Bounds on the angular correlation of Fe²⁴⁺ in its 2³P state

Fe²⁴⁺ has H = −½∇₁² − ½∇₂² − 26/r₁ − 26/r₂ + 1/r₁₂, in atomic units, in the continuum, with a fixed nucleus. ψ is its lowest ³P state of odd parity, 2³P. Enclose ⟨cos θ₁₂⟩ and ⟨r₁·r₂⟩, where θ₁₂ is the angle between the two position vectors, using Hylleraas trial functions φ: exponentials times polynomials in r₁, r₂ and r₁₂, integrated in interval arithmetic. Bounds are rounded outwards. Widths are taken from the printed bounds; other table entries, intermediate steps and diagnostics use unrounded values.

Temple's L and the floor β are rounded down. The table's values of τ and the margins after “within” are rounded up.

Dropping the repulsion lowers every level, so the second ³P level of Fe²⁴⁺ is above the bare 1s3p energy, β = −338(1 + 1/9) = −3380/9 ≈ −375.56. The 286-term function has the energy U = −416.704730080 and variance 8.61×10⁻⁵, so Temple gives L = U − 8.61×10⁻⁵/41.15 ≈ −416.70473218.

φ = z₂ exp(−26r₁ − 12.5r₂) − (1 ↔ 2) has E ≈ −416.687538, so by Eckart its angle to the 2³P state has tan θ ≤ τ = √((E − L)/(β − E)) = √(0.017194/41.132) ≈ 0.02045. Expanding ⟨ψ|A|φ⟩ about either state shows that their means differ by at most τ(Δ + Δ_ψ), with Δ and Δ_ψ the standard deviations of A in φ and ψ. The gap limits Δ_ψ: Aψ holds the excitation energy ½⟨|∇A|²⟩, so Δ_ψ² ≤ ⟨|∇A|²⟩/(2(β − U)).

For A = cos θ₁₂, φ's direct term is 0 and its exchange term −0.07112, so the mean is a ≈ −0.07112, with Δ = 0.5730. As |A| ≤ 1, Δ_ψ ≤ 1, and ⟨A⟩ is within 0.02045×(0.5730 + 1) ≈ 0.0322 of a.

For A = r₁·r₂, φ's direct term is 0 and its exchange term −0.0007676, so the mean is a ≈ −0.0007676, with Δ = 0.008391. Here |∇A|² = r₁² + r₂², whose mean the largest function bounds in the same way by 0.05168. So Δ_ψ² ≤ 0.05168/82.30, and ⟨A⟩ is within 0.02045×(0.008391 + 0.02506) ≈ 0.00069 of a.

Each row takes the same L, and all terms up to a total degree, with the exponents (26, 12.5) from degree 1 and (28.5, 15.5) from degree 6. The coefficients minimize E, but at degree 1 they are then rounded to two digits:
degree | terms | seconds | E − L | τ | ⟨cos θ₁₂⟩ in φ | in ψ | ⟨r₁·r₂⟩ in φ | in ψ
0 | 1 | 0.63 (mostly shared set-up) | 0.0172 | 0.0205 | −0.07112 | [−0.104, −0.038] | −0.0007676 | [−0.00146, −0.00008]
1 | 4 | 0.13 | 0.00233 | 0.00753 | −0.07654 | [−0.0884, −0.0647] | −0.0008381 | [−0.00109, −0.00058]
2 | 10 | 0.22 | 0.000396 | 0.00311 | −0.07626 | [−0.0812, −0.0713] | −0.0008249 | [−0.000929, −0.000721]
3 | 20 | 0.28 | 7.23×10⁻⁵ | 0.00133 | −0.07620 | [−0.0783, −0.0741] | −0.0008250 | [−0.000870, −0.000780]
4 | 35 | 0.57 | 1.72×10⁻⁵ | 0.000646 | −0.076190 | [−0.0773, −0.0751] | −0.00082502 | [−0.000847, −0.000803]
6 | 84 | 2.6 | 2.39×10⁻⁶ | 0.000242 | −0.076187 | [−0.07657, −0.07580] | −0.00082502 | [−0.000834, −0.000816]
8 | 165 | 7.7 | 2.13×10⁻⁶ | 0.000228 | −0.076187 | [−0.07655, −0.07582] | −0.00082502 | [−0.000833, −0.000817]
10 | 286 | 23 | 2.09×10⁻⁶ | 0.000226 | −0.076187 | [−0.07655, −0.07583] | −0.00082502 | [−0.000833, −0.000817]

The last intervals are 0.95% and 1.9% of their middles wide. From degree 6 on, most of E − L is Temple's own gap U − L, so that only a better L would help much. The largest function's spreads are 0.572 and 0.00832, against the bounds on Δ_ψ of 1.00 and 0.0251. ⟨cos θ₁₂⟩ is negative, as degree 0 is the first to prove. ⟨r₁·r₂⟩ is negative, as degree 0 is the first to prove. So the electrons favour opposite sides of the nucleus, as the one-term function's exchange term already has it.